Handy–Bessis bounds for a superconducting island with Josephson energy −12 cos φ − 0.4 cos 2φ − 4 sin 2φ

A superconducting island has H = 4n² + V in units of its charging energy e²/2C, with V = −12 cos φ − 0.4 cos 2φ − 4 sin 2φ. The phase φ has period 2π, and n = −i d/dφ counts Cooper pairs, with no cut-off. V has a local minimum of −14.2 at φ ≈ 0.414; a local maximum of 13.7 at φ ≈ 2.67. Bound the lowest level, E₀.

Bounds, including derived ones, are rounded outwards (lower ones down, upper ones up). Widths come from the printed numbers.

The lowest state has no node, so cₜ = ∫ψ cos tφ dφ and sₜ = ∫ψ sin tφ dφ are the moments of a positive measure. For a test function h, (H − E)h = R with
  R = −4h″ + (−12 cos φ − 0.4 cos 2φ − 4 sin 2φ − E)h.
At E = E₀, ∫Rψ dφ = 0. Taking h = cos tφ and sin tφ gives
  −0.2cₜ₊₂ − 6cₜ₊₁ + [4t² − E]cₜ − 6cₜ₋₁ − 0.2cₜ₋₂ − 2sₜ₊₂ + 2sₜ₋₂ = 0
  2cₜ₊₂ − 2cₜ₋₂ − 0.2sₜ₊₂ − 6sₜ₊₁ + [4t² − E]sₜ − 6sₜ₋₁ − 0.2sₜ₋₂ = 0
With c₀ = 1, in terms of E, c₁, s₁ and c₂,
  s₂ = −0.25E − 3c₁ − 0.1c₂
  s₃ = (−600 + 15E + 540c₁ − 100Ec₁ − 158s₁ − 10Es₁ − 594c₂)/202
  c₃ = (−30 − 75E − 781c₁ − 5Ec₁ − 220s₁ + 50Es₁ − 60c₂)/101
  s₄ = (63920 + 81020E + 505E² + 686640c₁ + 18060Ec₁ + 261360s₁ − 59400Es₁ + 427608c₂ − 19998Ec₂)/40804
  c₄ = (−158202 + 49400E − 2525E² + 687600c₁ − 60000Ec₁ + 26400s₁ − 6000Es₁ − 142280c₂ − 2020Ec₂)/20402

Their Toeplitz matrix must be positive. Where that fails, some h has R > 0, which the integral above forbids at E₀. At E = −10,
  h = 3.8 − 0.6 sin φ + cos 2φ + sin 2φ
  h″ = 0.6 sin φ − 4 cos 2φ − 4 sin 2φ
  R = 35.8 − 50.4 cos φ − 14.52 sin φ + 24.48 cos 2φ + 14.4 sin 2φ − 7.2 cos 3φ − 5.88 sin 3φ + 1.8 cos 4φ − 2.2 sin 4φ
R is positive, with minimum 0.73 at φ ≈ 0.439. As h > 0 too, the local energy E + R/h exceeds E, and E₀ > −10 (Barta).
At E = −8.26,
  h = 390 + 434 cos φ + 100 sin φ + 130 cos 2φ + 106 sin 2φ + 10 cos 3φ + 30 sin 3φ − cos 4φ + 10 sin 4φ
  h″ = −434 cos φ − 100 sin φ − 520 cos 2φ − 424 sin 2φ − 90 cos 3φ − 270 sin 3φ + 16 cos 4φ − 160 sin 4φ
  R = 379.4 − 487.96 cos φ − 244 sin φ + 314 cos 2φ + 227.56 sin 2φ − 218.2 cos 3φ − 256.2 sin 3φ + 53.74 cos 4φ + 261.4 sin 4φ + 64 cos 5φ − 86 sin 5φ + 20.2 cos 6φ
R is positive, with minimum 5.8 at φ ≈ −0.478. Also h > 0, so E₀ > −8.26.
At E = −4,
  h = −1 − 5 cos φ − cos 2φ − sin 2φ
  h″ = 5 cos φ + 4 cos 2φ + 4 sin 2φ
  R = 28.2 − 21 cos φ + 16 sin φ + 10.4 cos 2φ − 16 sin 2φ + 7 cos 3φ + 16 sin 3φ − 1.8 cos 4φ + 2.2 sin 4φ
R is positive, with minimum 1.3 at φ ≈ 1.22. Here h changes sign at φ ≈ ±1.57. Kept only where h < 0, so that hR < 0, the test function is a trial state of energy below E, so E₀ < −4.
At E = −7.97,
  h = −374.9 − 502 cos φ − 155.2 sin φ − 140 cos 2φ − 104 sin 2φ − 10 cos 3φ − 37 sin 3φ + cos 4φ − 10 sin 4φ
  h″ = 502 cos φ + 155.2 sin φ + 560 cos 2φ + 416 sin 2φ + 90 cos 3φ + 333 sin 3φ − 16 cos 4φ + 160 sin 4φ
  R = 260.047 − 183.34 cos φ − 273.384 sin φ − 114.04 cos 2φ + 163.92 sin 2φ + 184.3 cos 3φ + 92.15 sin 3φ − 48.03 cos 4φ − 196.9 sin 4φ − 78 cos 5φ + 87.4 sin 5φ − 20.2 cos 6φ
R is positive, with minimum 0.66 at φ ≈ 0.00814. Here h changes sign at φ ≈ −3.02 and −2.25, so E₀ < −7.97.
The table has the best bounds found as more moments are used, each with an exactly checked h. Diagonalization guides the search for E. The interval's width is relative to the first excitation energy, E₁ − E₀ ≈ 9.86.

moments up to | matrix size | E₀ | width | seconds
harmonic 2 | 3 | [−14.3, 13.9] | 2.9 | 0.03
harmonic 4 | 5 | [−9.7, −5.2] | 0.46 | 0.03
harmonic 6 | 7 | [−8.22, −8.01] | 0.021 | 0.05
harmonic 8 | 9 | [−8.1173, −8.1129] | 4.5×10⁻⁴ | 0.06
harmonic 10 | 11 | [−8.115145, −8.115096] | 5.0×10⁻⁶ | 0.08
harmonic 12 | 13 | [−8.11512065, −8.11512031] | 3.4×10⁻⁸ | 0.09

Let E* be the lowest level for V = −12 cos φ − 0.4 cos 2φ − 2 sin 2φ. With test functions h,
  R = −4h″ + (−12 cos φ − 0.4 cos 2φ − 2 sin 2φ − E)h
  −0.2cₜ₊₂ − 6cₜ₊₁ + [4t² − E]cₜ − 6cₜ₋₁ − 0.2cₜ₋₂ − sₜ₊₂ + sₜ₋₂ = 0
  cₜ₊₂ − cₜ₋₂ − 0.2sₜ₊₂ − 6sₜ₊₁ + [4t² − E]sₜ − 6sₜ₋₁ − 0.2sₜ₋₂ = 0
  s₂ = −0.5E − 6c₁ − 0.2c₂
  s₃ = (−150 + 15E + 270c₁ − 25Ec₁ − 4s₁ − 5Es₁ − 144c₂)/26
  c₃ = (−30 − 75E − 856c₁ − 5Ec₁ − 110s₁ + 25Es₁ − 60c₂)/26
At E = −9,
  h = 3.4 + 2 cos φ + cos 2φ + 0.6 sin 2φ
  h″ = −2 cos φ − 4 cos 2φ − 2.4 sin 2φ
  R = 17.8 − 21.2 cos φ − 5.6 sin φ + 11.64 cos 2φ + 8.2 sin 2φ − 6.4 cos 3φ − 5.6 sin 3φ + 0.4 cos 4φ − 1.12 sin 4φ
R is positive, with minimum 0.79 at φ ≈ 0.249. Also h > 0, so E* > −9.
At E = −5,
  h = −2 − 4 cos φ − cos 2φ − 0.4 sin 2φ
  h″ = 4 cos φ + 4 cos 2φ + 1.6 sin 2φ
  R = 14.6 − 5.2 cos φ + 6.4 sin φ + 3.8 cos 2φ − 4.4 sin 2φ + 6.8 cos 3φ + 6.4 sin 3φ − 0.2 cos 4φ + 1.08 sin 4φ
R is positive, with minimum 1.5 at φ ≈ −0.857. Here h changes sign at φ ≈ −1.99 and 1.80, so E* < −5.
Moments up to harmonic 12 put E* in [−7.68392199, −7.68392195], and E* − E₀ in [0.43119832, 0.43119870].